Ground-state bootstrap of two coupled Kerr oscillators with three-photon driving

Bosonic modes a and b have, with no cut-off on the number of quanta,
  H = a†²a² − a†a − (a†³ + a³) + 2b†²b² − b†b − (b†³ + b³) − 0.5(a†b + b†a) + 0.25(a†b† + ab).
Bound its lowest eigenvalue E₀ on both sides.

Bounds, including derived ones, are rounded outwards (lower ones down, upper ones up). Widths and growth factors come from the printed numbers.

Means are taken in a ground state, averaged over complex conjugation, so they are real. The equations of motion are
  [a, H] = 2a†a² − 3a†² − a + 0.25b† − 0.5b
  [b, H] = 4b†b² − 3b†² + 0.25a† − 0.5a − b
Stationarity, ⟨[O, H]⟩ = 0, gives
  O = a: 2⟨a†a²⟩ − 3⟨a²⟩ − ⟨a⟩ − 0.25⟨b⟩ = 0
  O = b: 4⟨b†b²⟩ − 3⟨b²⟩ − 0.25⟨a⟩ − ⟨b⟩ = 0
  O = a²: 4⟨a†a³⟩ − 6⟨a†a²⟩ − ⟨ab⟩ + 0.5⟨b†a⟩ − 6⟨a⟩ = 0
  O = a†b: −2⟨a†b†a²⟩ + 4⟨b†²ab⟩ + 3⟨a²b⟩ − 3⟨ab²⟩ + 0.25⟨a²⟩ − 0.5⟨a†a⟩ − 0.25⟨b²⟩ + 0.5⟨b†b⟩ = 0
  O = ab: 2⟨a†a²b⟩ + 4⟨b†ab²⟩ − 3⟨b†a²⟩ − 3⟨b†²a⟩ − 0.5⟨a²⟩ + 0.25⟨a†a⟩ − 2⟨ab⟩ − 0.5⟨b²⟩ + 0.25⟨b†b⟩ + 0.25 = 0
No operator lowers the ground energy, so ⟨O†[H, O]⟩ ≥ 0:
  O = a: −2⟨a†²a²⟩ + 3⟨a³⟩ + ⟨a†a⟩ − 0.25⟨ab⟩ + 0.5⟨b†a⟩ ≥ 0
  O = a†: 2⟨a†²a²⟩ − 3⟨a³⟩ + 3⟨a†a⟩ + 0.25⟨ab⟩ − 0.5⟨b†a⟩ − 1 ≥ 0
  O = b: −4⟨b†²b²⟩ + 3⟨b³⟩ − 0.25⟨ab⟩ + 0.5⟨b†a⟩ + ⟨b†b⟩ ≥ 0
  O = b†: 4⟨b†²b²⟩ − 3⟨b³⟩ + 0.25⟨ab⟩ − 0.5⟨b†a⟩ + 7⟨b†b⟩ − 1 ≥ 0
  O = a†a: 9⟨a³⟩ − 0.25⟨ab⟩ + 0.5⟨b†a⟩ ≥ 0
  O = a†b: 2⟨a†²b†a²b⟩ − 4⟨a†b†²ab²⟩ − 3⟨b†a³b⟩ + 3⟨a†ab³⟩ − 0.25⟨a†a²b⟩ + 0.5⟨a†b†a²⟩ + 4⟨a†b†ab⟩ + 0.25⟨b†ab²⟩ − 0.5⟨b†²ab⟩ − 4⟨b†²b²⟩ + 3⟨b³⟩ − 0.5⟨ab⟩ + 0.5⟨b†a⟩ ≥ 0

By themselves, squares O†O with O above degree 2 add nothing, since their leading terms can't cancel. They count in the rows that impose both ⟨O†O⟩ ≥ 0 and ⟨O†[H, O]⟩ ≥ 0. The table has the least and greatest ⟨H⟩ that the constraints allow, for all O up to a degree, from exactly checked semidefinite duals. The width between them is relative to 0.849, the best upper bound's gain over the best coherent state, whose energy is about −7.925.

constraints | free moments | lower | upper | width | seconds
squares only | 37 | −11.947 | none | — | 0.06
both, degree 2 | 59 | −11.947 | −1.688 | 12 | 0.2
both, degree 3 | 136 | −9.487 | −2.957 | 7.7 | 3
both, degree 4 | 248 | −8.7805 | −6.351 | 2.9 | 37

A trial state with 30 oscillator states a mode gives E₀ ≤ −8.7737. With constraints left out at degree 3, each bound's distance from the opposite end of the best interval, [−8.7805, −8.7737], grows by the factor in brackets:

restriction | lower | upper
O above degree 2 only annihilates | −11.472 (×3.8) | −2.029 (×1.2)
O above degree 2 has at most one creation operator | −10.826 (×2.9) | −2.510 (×1.1)
no O above degree 2 mixes modes | −9.833 (×1.5) | −2.830 (×1.0)
⟨O†[H, O]⟩ ≥ 0 only to degree 2, stationarity kept | −9.550 (×1.1) | −2.523 (×1.1)
⟨O†O⟩ only to degree 2 | −11.947 (×4.4) | −2.237 (×1.1)

With ⟨H⟩ at most the trial state's energy, the constraints bound other means, beside uncertified values.

mean of | certified at degree 3 | an optimum with squares only
a†a | [2.70, 3.66] | 4.18
b†b | [0.97, 1.67] | 1.87
a†²a² | [8.0, 13.2] | 13.91
a† + a | [−1.9, 1.7] | −0.41
a†² + a² | [−3.7, 2.8] | −0.88
a†b + b†a | [0.9, 4.4] | 4.13
a†b† + ab | [−2.8, 1.1] | −1.11
a†b†ab | [2.9, 5.8] | 7.69

The best coherent state, rounded to a = −0.9 + 1.6i and b = −0.6 + i, gives E₀ ≤ −7.877. The ratio ⟨a†²a²⟩/⟨a†a⟩² is in [0.5, 1.9], which doesn't decide between bunching and antibunching.